Casimir bounds for spins 1 on a centred icosahedron

All 13 sites have spin s = 1. H = Σ J Sᵢ·Sⱼ over 42 bonds:
J = 4 on the path 6–7–…–10, 1–2, 1–3, 1–6, 1–10, 1–12, 2–4, 3–5, 4–5, 4–8, 4–9, 5–7, 5–8, 7–11, 8–11, 9–11, 11–12
J = 3 on 1–13, 2–9, 2–13, 3–4, 3–13, 5–6, 6–13, 7–12, 10–11, 10–13, 12–13
J = 2 on 2–3, 2–10, 3–6, 6–12, 8–13, 10–12
J = 1 on 4–13, 5–13, 7–13, 9–13, 11–13
Bound E₀, the lowest of its 1,594,323 energies, by splitting H into solvable pieces.

Bounds are rounded outwards (lower ones down, upper ones up). Gaps, the slack and its shares come from the printed numbers.

If H is a sum of pieces, E₀ is at least the sum of their lowest eigenvalues. S(A) sums the spins on the sites A, so S(A)² = Σ s(s+1) + 2Σ Sᵢ·Sⱼ. Two such spins of sizes a and b, coupled to c (written a ⊗ b → c), have S(A)·S(B) = [c(c+1) − a(a+1) − b(b+1)]/2. Images are under the 5 symmetries generated by (2 3 6 12 10)(4 5 7 11 9).

Minimizing each bond, E₀ ≥ −20×4×1×(1 + 1) − 11×3×1×(1 + 1) − 6×2×1×(1 + 1) − 5×1×(1 + 1) = −260. That would need S₁₃·S(1…12) = −12×2 = −24, below its minimum −13.

A star is a site with some of its neighbours. A linear program shares the couplings among stars:
  2 S₁·S(2,3,6,10,12,13) ≥ −2×1×(6 + 1) = −14
  2 S₈·S(4,5,7,9,11,13) ≥ −2×1×(6 + 1) = −14
  S₁₃·S(1,2,3,6,10,12) ≥ −1×(6 + 1) = −7
  2 S₂·S(1,3,4,9,13) ≥ −2×1×(5 + 1) = −12 [5 images]
  S₄·S(2,3,5,8,9) ≥ −1×(5 + 1) = −6 [5 images]
  S₄·S(2,5,8,9,13) ≥ −1×(5 + 1) = −6 [5 images]
Pairs in several pieces get their full J: 2×2 = 4 on 1–2; 2 + 1 = 3 on 1–13, 2–9, 2–13; 2 + 2×1 = 4 on 2–4, 4–8; 4×1 = 4 on 4–5 (and pairs equivalent by symmetry). So E₀ ≥ −14 − 14 − 7 − 5×12 − 5×6 − 5×6 = −155. No weights do better: ⟨Sᵢ·Sⱼ⟩ = −1.1 on 1–2, 2–13; −1.5 on 1–13; −1 on 2–3, 2–9, 4–5, 4–13, 8–13; −1.8 on 2–4; −1.2 on 4–8 (and images) obeys all such inequalities at this energy. But it makes S(2,3,4,13)² = 8 + 2×(−3×1 − 1.8 − 2×1.1) = −6, below its minimum 0.

Adding triangles and tetrahedra:
  0.2 S₈·S(4,5,7,9,11,13) ≥ −0.2×1×(6 + 1) = −1.4
  0.8 S₁·S(2,3,6,10,12) ≥ −0.8×1×(5 + 1) = −4.8
  0.3 S(1,2,3,13)² ≥ 0; likewise S(1,2,10,13)², S(1,3,6,13)², S(1,6,12,13)² and S(1,10,12,13)²
  0.45 S(2,3,4,13)² ≥ 0; likewise S(2,9,10,13)², S(3,5,6,13)², S(6,7,12,13)² and S(10,11,12,13)²
  0.025 S(4,5,8,13)² ≥ 0; likewise S(4,8,9,13)², S(5,7,8,13)², S(7,8,11,13)² and S(8,9,11,13)²
  0.25 S(1,2,3)² ≥ 0; likewise S(1,2,10)², S(1,3,6)², S(1,6,12)² and S(1,10,12)²
  S₂·S(1,4) ≥ −1×(2 + 1) = −3; likewise S₃·S(1,5), S₆·S(1,7), S₁₀·S(1,9) and S₁₂·S(1,11)
  1.05 S(2,4,9)² ≥ 0; likewise S(3,4,5)², S(5,6,7)², S(7,11,12)² and S(9,10,11)²
  0.925 S(4,5,8)² ≥ 0; likewise S(4,8,9)², S(5,7,8)², S(7,8,11)² and S(8,9,11)²
  1.55 S₈·S₁₃ ≥ −1.55×1×(1 + 1) = −3.1
Pairs in several pieces get their full J: 1 + 0.8 + 2×0.6 + 2×0.5 = 4 on 1–2; 5×0.6 = 3 on 1–13; 0.9 + 0.6 + 0.5 = 2 on 2–3; 2.1 + 1 + 0.9 = 4 on 2–4; 2.1 + 0.9 = 3 on 2–9; 2×0.9 + 2×0.6 = 3 on 2–13; 2.1 + 1.85 + 0.05 = 4 on 4–5; 2×1.85 + 0.2 + 2×0.05 = 4 on 4–8; 0.9 + 2×0.05 = 1 on 4–13; 1.55 + 0.2 + 5×0.05 = 2 on 8–13 (and pairs equivalent by symmetry). Subtract the squares' s(s+1) terms, 48.875×2 = 97.75. So E₀ ≥ −1.4 − 4.8 − 5×3 − 3.1 − 97.75 = −122.05. Bicliques such as S(1,13)·S(2,3,6,10,12) gain nothing.

Any state's mean energy bounds E₀ from above. A collinear state with 2, 3, 6, 8, 10, 12 down frustrates 16 bonds and gives −15×4 − 10×3 − 2 + 5×1 + 5×2 + 3 + 5×4 = −54. In a coupled state Sᵢ acts as gᵢS(A) (projection theorem), with g = 1 at first. Joining A to B adds the energy K times the product S(A)·S(B), where K = Σ J gᵢgⱼ over the bonds between them:
  Align S(1,13) to 2: g = 1/2, inner bonds 3×1 = 3.
  Align S(2,3,8) to 3: g = 1/3, inner bonds 2×1 = 2.
  Align S(5,11) to 2: g = 1/2.
  Align S(6,10,12) to 3: g = 1/3, inner bonds 2×2×1 = 4.
  Align S(7,9) to 2: g = 1/2.
  S(5,11) with S(7,9), 2 ⊗ 2 → 3: product (12 − 6 − 6)/2 = 0, K = 3×4×(1/2)×(1/2) = 3, energy 0; g scales by 1/2 and 1/2.
  S(1,13) with S(5,7,9,11), 2 ⊗ 3 → 5: product (30 − 6 − 12)/2 = 6, K = 4×1×(1/4)×(1/2) = 0.5, energy 3; g scales by (6 + 6)/30 = 2/5 and 3/5.
  S(1,5,7,9,11,13) with S(6,10,12), 5 ⊗ 3 → 2: product (6 − 30 − 12)/2 = −18, K = 3×4×(1/5)×(1/3) + 3×3×(3/20)×(1/3) + 3×4×(3/20)×(1/3) + 3×3×(1/5)×(1/3) = 2.45, energy −44.1; g scales by (30 − 18)/6 = 2 and −1.
  S(1,5,6,7,9…13) with S₄, 2 ⊗ 1 → 3: product (12 − 6 − 2)/2 = 2, K = 2×4×(3/10) + 1×(2/5) = 2.8, energy 5.6; g scales by (6 + 2)/12 = 2/3 and 1/3.
  S(1,4,5,6,7,9…13) with S(2,3,8), 3 ⊗ 3 → 0: product (0 − 12 − 12)/2 = −12, K = 524/135, energy −2096/45.
So E₀ ≤ 2×3 + 2 + 4 − 44.1 + 5.6 − 2096/45 = −6577/90, with S = 0.

method | certified E₀ | relative gap to −79.712
42 bonds | ≥ −260.000 | 226%
+ 4767 stars | ≥ −155.000 | 94%
+ 70 triangles and tetrahedra | ≥ −122.050 | 53%
+ 402 bicliques | ≥ −122.050 | 53%
+ mixtures of S(A)², S(B)², S(A)·S(B) on pairs, ≤ 6 connected sites, stars or bicliques (0.5 s) | ≥ −87.366 | 9.6%
SDP, ⟨O†O⟩ ≥ 0 for O linear in the spins (18 moments, <0.1 s) | ≥ −118.322 | 48%
SDP, O quadratic (639 moments, 1 s) | ≥ −83.341 | 4.6%
collinear | ≤ −54.000 | 32%
coupled | ≤ −73.077 | 8.3%
matrix-product state (80 multiplets kept, S = 0, 2 s) | ≤ −79.712 | 0

Uncertified ⟨Sᵢ·Sⱼ⟩, averaged over images, in the matrix-product state (coupled state in brackets): −1.061 (−1.147) on 1–2, 0.994 (1.000) on 1–13, 0.627 (0.956) on 2–3, −1.308 (−0.967) on 2–4, −0.654 (−0.967) on 2–9, −1.046 (−1.147) on 2–13, −0.019 (0.240) on 4–5, −0.847 (−0.907) on 4–8, 0.649 (0.760) on 4–13, −1.011 (−1.067) on 8–13. The last split's slack, −79.712 + 122.05 = 42.338, divides among its pieces by how far their means in that state (from unrounded correlations) exceed their minima:
piece | mean | minimum | share with images
0.925 S(4,5,8)² | 2.38 | 0 | 28%
1.05 S(2,4,9)² | 2.14 | 0 | 25%
0.45 S(2,3,4,13)² | 1.1 | 0 | 13%
0.3 S(1,2,3,13)² | 0.84 | 0 | 10%
0.25 S(1,2,3)² | 0.75 | 0 | 9%
S₂·S(1,4) | −2.37 | −3 | 7%
1.55 S₈·S₁₃ | −1.6 | −3.1 | 4%
0.025 S(4,5,8,13)² | 0.13 | 0 | 2%
0.8 S₁·S(2,3,6,10,12) | −4.24 | −4.8 | 1%
0.2 S₈·S(4,5,7,9,11,13) | −1.05 | −1.4 | 1%